Sturmian bounds for Be₂HeH₃¹²⁺ as a piece of the simple cubic lattice

Nuclei 1–6, of charges 4, 2, 1, 1, 1, 4, are fixed at (0,0,1), (0,1,1), (1,0,0), (1,0,1), (1,1,1) and (2,1,1), in units of 0.5. An electron in ℝ³, at distances r₁, …, r₆ from them, has H = −½Δ − 4/r₁ − 2/r₂ − 1/r₃ − 1/r₄ − 1/r₅ − 4/r₆ in atomic units. We enclose its ground energy E.

Bounds are rounded outwards (lower ones down, upper ones up), and the ratios Mv/v up for E's lower bound and down for its upper one. Gaps and percentages of −E come from the printed bounds.

The point group is C₁, and no two sites are equivalent. The table gives the distances Rᵢⱼ, the potential of the other charges Zⱼ, and ⟨H⟩ (rounded up) in each nucleus's own 1s orbital. Distances, overlaps and matrices are shown rounded, but used unrounded.
site | to 1 | to 2 | to 3 | to 4 | to 5 | to 6 | Σ Zⱼ/Rᵢⱼ | 1s energy
1 | 0 | 0.5 | 0.707 | 0.5 | 0.707 | 1.12 | 12.4 | −20.0
2 | 0.5 | 0 | 0.866 | 0.707 | 0.5 | 1 | 16.6 | −15.3
3 | 0.707 | 0.866 | 0 | 0.5 | 0.707 | 0.866 | 16.0 | −10.1
4 | 0.5 | 0.707 | 0.5 | 0 | 0.5 | 0.707 | 20.5 | −10.8
5 | 0.707 | 0.5 | 0.707 | 0.5 | 0 | 0.5 | 21.1 | −10.9
6 | 1.12 | 1 | 0.866 | 0.707 | 0.5 | 0 | 10.1 | −18.0
Site 1 gives E ≤ −20.0, and merging all 13 units of charge gives E ≥ −84.5.

In the inner product of −½Δ + k²/2, k/rᵢ = Σₙ Pᵢₙ/n, where Pᵢₙ projects on the n² Sturmians of shell n about site i (hydrogen orbitals, all with exponent k). So H ≥ −k²/2 exactly when K = Σ ZᵢPᵢₙ/n is at most k (Birman–Schwinger). Past shell N, replacing 1/n by 1/(N+1) raises K and gives a lower bound on E, while replacing it by 0 gives an upper bound. As Σₙ Pᵢₙ = 1, either leaves a finite matrix.

For N = 1, K ≤ 6.5 + ½Σ ZᵢPᵢ₁, and that sum's nonzero eigenvalues are those of Mᵢⱼ = S(Rᵢⱼ)Zⱼ, with the overlap S(R) = (1+kR)e^(−kR). For a positive v, the top one lies between the least and greatest (Mv)ᵢ/vᵢ (Collatz–Wielandt). At k = 8.6, S(0.5) = 0.072, S(0.707) = 0.016, S(0.866) = 0.0049, S(1) = 0.0018 and S(1.12) = 0.00071. Here are M and a v:
M | 1 | 2 | 3 | 4 | 5 | 6 | v | Mv/v
1 | 4 | 0.144 | 0.016 | 0.072 | 0.016 | 0.003 | 2 | 4.126
2 | 0.288 | 2 | 0.005 | 0.016 | 0.072 | 0.007 | 1 | 2.676
3 | 0.065 | 0.010 | 1 | 0.072 | 0.016 | 0.020 | 1 | 1.248
4 | 0.288 | 0.032 | 0.072 | 1 | 0.072 | 0.065 | 1 | 1.817
5 | 0.065 | 0.144 | 0.016 | 0.072 | 1 | 0.288 | 1 | 1.650
6 | 0.003 | 0.004 | 0.005 | 0.016 | 0.072 | 4 | 1 | 4.103
So K ≤ 6.5 + 4.126/2 ≤ 8.6, and E ≥ −36.98.
For the upper bound, K ≥ Σ ZᵢPᵢ₁. At k = 4.7, S(0.5) = 0.319, S(0.707) = 0.156, S(0.866) = 0.087, S(1) = 0.052 and S(1.12) = 0.033. Here are M and a v:
M | 1 | 2 | 3 | 4 | 5 | 6 | v | Mv/v
1 | 4 | 0.639 | 0.156 | 0.319 | 0.156 | 0.131 | 10 | 4.746
2 | 1.278 | 2 | 0.087 | 0.156 | 0.319 | 0.207 | 6 | 4.776
3 | 0.623 | 0.173 | 1 | 0.319 | 0.156 | 0.346 | 3 | 4.907
4 | 1.278 | 0.312 | 0.319 | 1 | 0.319 | 0.623 | 5 | 5.188
5 | 0.623 | 0.639 | 0.156 | 0.319 | 1 | 1.278 | 5 | 4.959
6 | 0.131 | 0.104 | 0.087 | 0.156 | 0.319 | 4 | 6 | 4.760
So K reaches 4.746 ≥ 4.7, and E ≤ −11.045.

More shells, with k tuned, give these bounds in interval arithmetic.
N | functions | tail 13/(N+1) | lower | upper | gap/(−E) | time
1 | 6 | 13/2 | −36.3 | −11.2 | 118% | 80 ms
2 | 30 | 13/3 | −25.8 | −15.6 | 48% | 50 ms
3 | 84 | 13/4 | −22.9 | −18.8 | 19% | 50 ms
4 | 180 | 13/5 | −22.0 | −20.2 | 8.5% | 90 ms
6 | 546 | 13/7 | −21.57 | −21.07 | 2.3% | 0.4 s
8 | 1224 | 13/9 | −21.47 | −21.24 | 1.1% | 2.0 s
9 | 1710 | 13/10 | −21.45 | −21.28 | 0.80% | 4.8 s
From N = 6 to 9 the gap falls like N^−2.7. The upper bound passes site 1's −20.0 by N = 4. An uncertified Ritz calculation in 339 Gaussians gives −21.38.

A cut only misprices the weight beyond it. Here, uncertified, are the N = 9 trial state's weights ⟨Pᵢₙ⟩ in percent, the Gaussians' ⟨1/rᵢ⟩ = −∂E/∂Zᵢ, and the same derivative of the N = 2 lower bound.
site | n=1 | 2 | 3 | 4 | 5 | 6 | n>6 | ⟨1/rᵢ⟩ | at N=2
1 | 56.6 | 26.4 | 10.4 | 3.3 | 1.4 | 0.7 | 1.2 | 3.35 | 5.96
2 | 18.6 | 39.1 | 29.0 | 6.2 | 3.2 | 1.0 | 2.9 | 2.20 | 2.65
3 | 4.3 | 22.0 | 39.6 | 21.6 | 4.8 | 2.9 | 4.8 | 1.55 | 2.21
4 | 18.8 | 41.8 | 27.8 | 6.0 | 2.0 | 1.0 | 2.6 | 2.23 | 2.53
5 | 15.0 | 31.5 | 31.3 | 12.5 | 3.3 | 2.1 | 4.3 | 1.98 | 2.31
6 | 6.9 | 9.1 | 18.0 | 25.7 | 19.8 | 7.9 | 12.6 | 1.33 | 2.38
So ⟨−½Δ⟩ ≈ −21.38 + 4×3.35 + 2×2.20 + 1.55 + 2.23 + 1.98 + 4×1.33 ≈ 7.5. Cutting only some sites from 6 shells to 2 drops the lower bound from −21.57 to −23.91 for {6} (11% of −E), −22.09 for {1} (2.4%), −21.82 for {2} (1.2%), −21.80 for {3} (1.1%), −21.74 for {5} (0.80%) and −21.67 for {4} (0.47%).

Multiplying every length by t, at N = 6, with the nuclear repulsion U ≥ 90.45/t:
t | E | gap/(−E) | E + U at least
0.25 | [−48.757, −48.658] | 0.20% | 313
0.5 | [−33.42, −33.25] | 0.51% | 147
0.75 | [−25.91, −25.62] | 1.1% | 94.6
1 | [−21.57, −21.07] | 2.4% | 68.8
1.25 | [−18.88, −18.05] | 4.6% | 53.4
1.5 | [−17.2, −15.8] | 8.9% | 43.1
2 | [−15.5, −12.8] | 21% | 29.7
E rises with t (Lieb–Simon), so each row's lower bound holds out to the next, starting from −84.5 at t = 0. That keeps E + U above Be³⁺'s −8 for all t ≤ 2.